Contact forces on a line: energy bounds for AAABBB with masses 1 : 3

Particles on a continuous line, at zero total momentum, have H = Σpᵢ²/2mᵢ − Σgᵢⱼ δ(xᵢ − xⱼ), with ħ = 1, masses m_A = 1 and m_B = 3, and couplings g_AA = 1, g_AB = 4 and g_BB = 2. Like particles are bosons. Bound the bottom E of the spectrum of AAABBB, and test its stability.

Bounds given as decimals are rounded outwards (lower ones down, upper ones up), and decimal values of ε down. Percentages come from the printed numbers.

Pairs. If the kinetic energy is shared out as Σaᵢⱼpᵢⱼ², with pᵢⱼ conjugate to xᵢ − xⱼ, each attractive pair contributes at least −g²/4a. With μ the reduced mass, the naive a = 1/(10μ) drops the pairs' overall motion, and Hall and Post's a = (mᵢ + mⱼ)/(2μΣm) does not. Their optimized version also mixes spectators' momenta into each pᵢⱼ (particles are numbered alphabetically). Percentages are gaps to the best upper bound, relative to its size.
The attractive pairs AA, AB and BB get a = (1/5, 2/15, 1/15) and E ≥ 3 × (−5/4) + 9 × (−30) + 3 × (−15) = −1275/4 (138%), or a = (1/6, 2/9, 1/6) and E ≥ 3 × (−3/2) + 9 × (−18) + 3 × (−6) = −369/2 (38%). With p₁₂ = (p₁ − p₂)/2, p₁₄ = (p₁ − p₄)/2 − (23/100)(p₂ + p₃) − (9/50)(p₅ + p₆) and p₄₅ = (p₄ − p₅)/2, the shares can be a = (0.081865, 0.27434, 0.10984), rounded down, and E ≥ −167.7 (25%).

Orderings. Cut space into the orderings of the particles, and split each contact's g into shares y and y′ for the two orderings that meet there. In one ordering, give the particles numbers u that step up by y from left to right. Completing the squares |∂ᵢΨ + 2mᵢuᵢΨ|², with Σmu shifted to 0, absorbs those shares and leaves the energy ε = −2[Σmu² − (Σmu)²/Σm], so E ≥ min ε. One choice is y = g/2. Another is Barta's, 2mᵢuᵢ = −∂ᵢ ln ψ for ψ = exp(−Σκᵢⱼ|xᵢ − xⱼ|) with κ = μg, and then ε is ψ's local energy. Mirror images are counted together.
Here κ = 1/2 (AA), 3 (AB) and 3 (BB).
ordering | ε for y = g/2 | 2mu from ψ | its ε
AAABBB | −545/8 | −10, −9, −8, 3, 9, 15 | −175
AABABB | −4187/24 | −10, −9, −3, −2, 9, 15 | −145
AABBAB | −1193/8 | −10, −9, −3, 3, 4, 15 | −139
AABBBA | −1691/24 | −10, −9, −3, 3, 9, 10 | −157
ABAABB | −3731/24 | −10, −9, −3, −2, 9, 15 | −121
ABABAB | −274 | −10, −9, −3, 3, 4, 15 | −115
ABABBA | −502/3 | −10, −9, −3, 3, 9, 10 | −133
ABBAAB | −142 | −10, −9, −3, 3, 4, 15 | −115
BAAABB | −1049/8 | −15, −4, −3, −2, 9, 15 | −103
BAABAB | −730/3 | −15, −4, −3, 3, 4, 15 | −97
Halving is limited by ABABAB, where u = (0, 2, 4, 6, 8, 10) and E ≥ −2[500 − 66²/12] = −274 (105%). Barta's choice is limited by AAABBB, and gives E ≥ −175 (31%).

Best shares. Maximizing min ε, with y + y′ ≥ g at each contact, is a convex problem, whose solution is rounded here. The last column compares its multipliers with the orderings' probabilities in the best one-term trial state, each rounded so that they add up to 1.
ordering | y | ε | probability
AAABBB | 0.5, 0.5, 3.7, 1, 1 | −134.7 | 0.094 / 0.080
AABABB | 0.5, 3.15, 0.3, 2.18, 1 | −134.7 | 0.095 / 0.087
AABBAB | 0.5, 3.32, 1, 1.82, 0.73 | −134.3 | 0.112 / 0.108
AABBBA | 0.5, 3.5, 1, 1, 3.27 | −134.5 | 0.198 / 0.183
ABAABB | 2.68, 0.85, 0.5, 2.39, 1 | −134.4 | 0.075 / 0.078
ABABAB | 2.81, 0.68, 1.76, 1.61, 0.88 | −134.9 | 0.090 / 0.098
ABABBA | 2.95, 0.5, 2, 1, 3.12 | −134.7 | 0.165 / 0.164
ABBAAB | 2.98, 1, 2.24, 0.5, 1.05 | −134.3 | 0.087 / 0.098
BAAABB | 1.32, 0.5, 0.5, 2.57, 1 | −134.4 | 0.038 / 0.046
BAABAB | 1.19, 0.5, 2, 1.43, 1.02 | −134.7 | 0.046 / 0.058
So E ≥ −134.9, and with six decimals in y, E ≥ −134.51 (0.56%, 0.1 s).

Upper bounds. The state exp(−Σ c × gap between neighbours) is continuous if each rate c depends only on the two groups that the gap separates, and an ordering then has weight Π1/c, as does its mirror image.
Barta's ψ has c = 10 (A|AABBB), 15 (B|AAABB), 19 (AA|ABBB), 19 (AB|AABB), 24 (BB|AAAB), 27 (AAA|BBB) and 22 (AAB|ABB), and the weighted mean of its ε gives E ≤ −132.2. Rates (9.5, 16, 18, 20, 25, 25, 23) give −133.45, and a sum of six such terms gives −133.76 (6.8 s).

Result. The same method bounds the fragments, whose energies are the break-up thresholds. For the whole cluster, −134.51 ≤ E ≤ −133.76. The thresholds obey E(AABBB) ≥ −87.18, E(AAABB) ≥ −67.91, E(AABB) + E(AB) ≥ −48.14 and E(ABBB) + E(AA) ≥ −46.48, and the rest are no lower than the last, so AAABBB is stable by at least 46.